How much charge puts BeLi⁶⁺'s 4fφ level at −25/18?

An electron in ℝ³ has H = −½Δ − λ(4/r_A + 3/r_B) in atomic units, with A and B fixed 0.6 apart. 4fφ is the lowest level with axial angular momentum 3. We enclose the coupling λ at which its energy is −25/18.

Bounds are rounded outwards (lower ones down, upper ones up), and the denominator ⟨P·WP⟩ is rounded down. Gaps come from the printed bounds.

Put ξ = (r_A+r_B)/0.6, η = (r_B−r_A)/0.6 and ψ = (x+iy)³e^(−0.5ξ)P(ξ,η), with AB along z. Times 2r_Ar_B, the equation becomes LP = λWP, with W = 4.2ξ + 0.6η ≥ 3.6 and
LP = −(ξ²−1)(P_ξξ − P_ξ) − 8ξ(P_ξ − 0.5P) − (1−η²)(P_ηη − 0.25P) + 8ηP_η.
L is symmetric for the weight [(ξ²−1)(1−η²)]³e^(−ξ), under which ξ and η are independent, with ⟨ξ⟩ = 266/37, ⟨ξ²⟩ = 2165/37, ⟨ξ³⟩ = 19714/37, ⟨ξ⁴⟩ = 198773/37, ⟨η²⟩ = 1/9, ⟨η⁴⟩ = 1/33 and ⟨η⁶⟩ = 5/429.

λ is the lowest eigenvalue of this problem, and Temple's bound needs a floor ρ under the second. The values of 1/λ are the eigenvalues of the attraction relative to −½Δ + 25/18. For one charge Z they are (3/5)Z times 1/4 (once), 1/5, 1/6, …, from hydrogen's levels at m = 3. By Weyl's inequality, the sum's second is at most A's second plus B's first. So 1/λ₂ ≤ (12/5)(1/5) + (9/5)(1/4), and ρ = 100/93 will do. Adding the two top ones already gives λ ≥ 20/21.

L acts as
L(1) = 0.25 + 4ξ − 0.25η²,
L(η) = 8.25η + 4ξη − 0.25η³,
L(ξ) = −1 − 7.75ξ + 5ξ² − 0.25ξη²,
so P = 200 + ξ + 14η has LP = 49 + 792.25ξ + 115.5η + 5ξ² + 56ξη − 50η² − 0.25ξη² − 3.5η³ and WP = 840ξ + 120η + 4.2ξ² + 59.4ξη + 8.4η².
Then ⟨P·LP⟩/⟨P·WP⟩ ≈ 1.2564260×10⁶/1309368.6, the mean, is between 0.959566 and 0.959567, so λ ≤ 0.959567. The residual f = LP − 0.96WP is
49 − 14.15ξ + 0.3η + 0.968ξ² − 1.024ξη − 58.064η² − 0.25ξη² − 3.5η³.
Averaged over η, f² is about 1871.0 − 1205.8ξ + 283.50ξ² − 27.448ξ³ + 0.93702ξ⁴, and its exact coefficients give ⟨f²⟩ ≤ 201. The variance is at most ⟨f²/W⟩/⟨P·WP⟩, and W ≥ 3.6 puts that under 201/(3.6×1309368.6) ≤ 4.27×10⁻⁵. Temple's bound, mean − variance/(ρ − mean), is λ ≥ 0.959566 − 4.27×10⁻⁵/(100/93 − 0.959567) ≥ 0.95919.

Goerisch's device recovers what W ≥ 3.6 wastes: for any polynomial w, ⟨f²/W⟩ ≤ 2⟨fw⟩ − ⟨Ww²⟩ + ⟨(f−Ww)²⟩/3.6. From 55.9 at w = 0, the best w of degrees (0,1) in ξ and η gives 53.4 (λ ≥ 0.959213), (1,2) gives 15.8 (λ ≥ 0.959461), (1,4) gives 15.8 (λ ≥ 0.959461), (2,6) gives 8.39 (λ ≥ 0.959510) and (4,8) gives 6.03 (λ ≥ 0.959526).

At w = 0, dropping any term but the 200 from 200 + ξ + 14η leaves [0.9564, 0.9598] without 14η and [0.95889, 0.95959] without ξ.

Lehmann's method maximizes Temple's bound over all P of given degrees in ξ and η, still with ρ = 100/93. The small w has the same degrees as P, and the large w, which the gap refers to, one more in ξ and two more in η. Each row raises whichever degree turns out to help more.
degrees | λ ≥ (small w) | λ ≥ (large w) | λ ≤ | gap/λ | time
(0,0) | 0.95627 | 0.95912 | 0.95975 | 0.066% | 1 ms
(0,1) | 0.95903 | 0.95942 | 0.95959 | 0.018% | 2 ms
(1,1) | 0.959365 | 0.959515 | 0.959563 | 0.0050% | 4 ms
(2,1) | 0.959422 | 0.959535 | 0.959561 | 0.0027% | 8 ms
(2,2) | 0.9595375 | 0.9595489 | 0.9595579 | 0.00094% | 20 ms
(3,2) | 0.9595510 | 0.9595544 | 0.9595575 | 0.00032% | 30 ms
(4,2) | 0.9595549 | 0.9595561 | 0.9595574 | 0.00014% | 40 ms
(5,2) | 0.95955629 | 0.95955683 | 0.95955733 | 5.2×10⁻⁵% | 60 ms

By scaling, charges 4 and 3 at the distance 0.6λ have the energy (−25/18)/λ². By the virial theorem, distance times energy falls as they part, so BeLi⁶⁺ at 0.6 has 4fφ below (−25/18)/0.959558 ≤ −1.447.